Kerr modes with pair creation on an infinite diamond chain

The a are boson annihilation operators, with no limit on the numbers n = a†a. H is the sum of h over all shifts of the site numbers by multiples of 3. Enclose the ground-state energy per cell, e₀, for
  (a) h = 4a₁†a₁ + 4a₂†a₂ + 4a₃†a₃ + a₁†²a₁² + a₂†²a₂² + a₃†²a₃² − (6a₁a₂ + 6a₁a₃ + 6a₂a₃ + 6a₂a₄ + 6a₃a₄ + h.c.)
  (b) h = −8a₁†a₁ − 2a₂†a₂ − 2a₃†a₃ + a₁†²a₁² + a₂†²a₂² + a₃†²a₃² − (2a₁a₂ + 2a₁a₃ + 4a₂a₃ + 4a₂a₄ + 4a₃a₄ + h.c.)
  (c) h = −4a₁†a₁ − 8a₂†a₂ − 8a₃†a₃ + a₁†²a₁² + a₂†²a₂² + a₃†²a₃² − (a₁a₂ + a₁a₃ + 3a₂a₃ + 4a₂a₄ + 4a₃a₄ + h.c.)
  (d) h = −4a₁†a₁ − 4a₂†a₂ − 4a₃†a₃ + a₁†²a₁² + a₂†²a₂² + a₃†²a₃² − (4a₁a₂ + 4a₁a₃ + 4a₂a₃ + 3a₂a₄ + 3a₃a₄ + h.c.)

Bounds are rounded outwards (lower ones down, upper ones up). Percentages come from the rounded numbers as printed.

(a) With |A|² = A†A, put each term that changes the n's into a square:
  6|a₁ − a₂†|² = 6 + 6a₁†a₁ + 6a₂†a₂ − (6a₁a₂ + h.c.)
  6|a₁ − a₃†|² = 6 + 6a₁†a₁ + 6a₃†a₃ − (6a₁a₃ + h.c.)
  6|a₂ − a₃†|² = 6 + 6a₂†a₂ + 6a₃†a₃ − (6a₂a₃ + h.c.)
  (3/10)|5a₂ − 4a₄†|² = 24/5 + (15/2)a₂†a₂ + (24/5)a₄†a₄ − (6a₂a₄ + h.c.)
  (3/10)|5a₃ − 4a₄†|² = 24/5 + (15/2)a₃†a₃ + (24/5)a₄†a₄ − (6a₃a₄ + h.c.)
Since a†²a² = n(n − 1), what is left, up to shifts, is −138/5 and a function of each whole number n:
  n₁(n₁ − 1) − (88/5)n₁ ≥ −432/5, at n₁ = 9
  n₂(n₂ − 1) − (31/2)n₂ ≥ −68, at n₂ = 8
  n₃(n₃ − 1) − (31/2)n₃ ≥ −68, at n₃ = 8
The squares are nonnegative, so adding all this gives e₀ ≥ −250.

For an upper bound, take coherent states with α = (3, 2.8, 2.8) in every cell, which replace each a and a† by its α. Then ⟨h⟩ = 4·9 + 4·7.84 + 4·7.84 + 81 + 61.4656 + 61.4656 − 12·8.4 − 12·8.4 − 12·7.84 − 12·8.4 − 12·8.4 = −194.6288.

Hence −250 ≤ e₀ ≤ −194.6288, a gap of 28% of the trial energy's depth below the vacuum (at 0).

(b) Take
  2|a₁ − a₂†|² = 2 + 2a₁†a₁ + 2a₂†a₂ − (2a₁a₂ + h.c.)
  2|a₁ − a₃†|² = 2 + 2a₁†a₁ + 2a₃†a₃ − (2a₁a₃ + h.c.)
  4|a₂ − a₃†|² = 4 + 4a₂†a₂ + 4a₃†a₃ − (4a₂a₃ + h.c.)
  (1/3)|4a₂ − 3a₄†|² = 3 + (16/3)a₂†a₂ + 3a₄†a₄ − (4a₂a₄ + h.c.)
  (1/3)|4a₃ − 3a₄†|² = 3 + (16/3)a₃†a₃ + 3a₄†a₄ − (4a₃a₄ + h.c.)
What is left, up to shifts, is −14 and
  n₁(n₁ − 1) − 18n₁ ≥ −90, at n₁ = 9
  n₂(n₂ − 1) − (40/3)n₂ ≥ −154/3, at n₂ = 7
  n₃(n₃ − 1) − (40/3)n₃ ≥ −154/3, at n₃ = 7
So e₀ ≥ −620/3 ≥ −206.6667.

For an upper bound, take coherent states with α = (3, 2.5, 2.5) in every cell. Then ⟨h⟩ = −8·9 − 2·6.25 − 2·6.25 + 81 + 39.0625 + 39.0625 − 4·7.5 − 4·7.5 − 8·6.25 − 8·7.5 − 8·7.5 = −167.875.

Hence −206.6667 ≤ e₀ ≤ −167.875, a gap of 23% of the trial energy's depth below the vacuum (at 0).

(c) Take
  |a₁ − a₂†|² = 1 + a₁†a₁ + a₂†a₂ − (a₁a₂ + h.c.)
  |a₁ − a₃†|² = 1 + a₁†a₁ + a₃†a₃ − (a₁a₃ + h.c.)
  3|a₂ − a₃†|² = 3 + 3a₂†a₂ + 3a₃†a₃ − (3a₂a₃ + h.c.)
  4|a₂ − a₄†|² = 4 + 4a₂†a₂ + 4a₄†a₄ − (4a₂a₄ + h.c.)
  4|a₃ − a₄†|² = 4 + 4a₃†a₃ + 4a₄†a₄ − (4a₃a₄ + h.c.)
What is left, up to shifts, is −13 and
  n₁(n₁ − 1) − 14n₁ ≥ −56, at n₁ = 7
  n₂(n₂ − 1) − 16n₂ ≥ −72, at n₂ = 8
  n₃(n₃ − 1) − 16n₃ ≥ −72, at n₃ = 8
So e₀ ≥ −213.

For an upper bound, take coherent states with α = (2.6, 2.8, 2.8) in every cell. Then ⟨h⟩ = −4·6.76 − 8·7.84 − 8·7.84 + 45.6976 + 61.4656 + 61.4656 − 2·7.28 − 2·7.28 − 6·7.84 − 8·7.28 − 8·7.28 = −176.4912.

Hence −213 ≤ e₀ ≤ −176.4912, a gap of 21% of the trial energy's depth below the vacuum (at 0).

(d) Take
  4|a₁ − a₂†|² = 4 + 4a₁†a₁ + 4a₂†a₂ − (4a₁a₂ + h.c.)
  4|a₁ − a₃†|² = 4 + 4a₁†a₁ + 4a₃†a₃ − (4a₁a₃ + h.c.)
  4|a₂ − a₃†|² = 4 + 4a₂†a₂ + 4a₃†a₃ − (4a₂a₃ + h.c.)
  3|a₂ − a₄†|² = 3 + 3a₂†a₂ + 3a₄†a₄ − (3a₂a₄ + h.c.)
  3|a₃ − a₄†|² = 3 + 3a₃†a₃ + 3a₄†a₄ − (3a₃a₄ + h.c.)
What is left, up to shifts, is −18 and
  n₁(n₁ − 1) − 18n₁ ≥ −90, at n₁ = 9
  n₂(n₂ − 1) − 15n₂ ≥ −64, at n₂ = 8
  n₃(n₃ − 1) − 15n₃ ≥ −64, at n₃ = 8
So e₀ ≥ −236.

For an upper bound, take coherent states with α = (3, 2.8, 2.8) in every cell. Then ⟨h⟩ = −4·9 − 4·7.84 − 4·7.84 + 81 + 61.4656 + 61.4656 − 8·8.4 − 8·8.4 − 8·7.84 − 6·8.4 − 6·8.4 = −192.7088.

Hence −236 ≤ e₀ ≤ −192.7088, a gap of 22% of the trial energy's depth below the vacuum (at 0).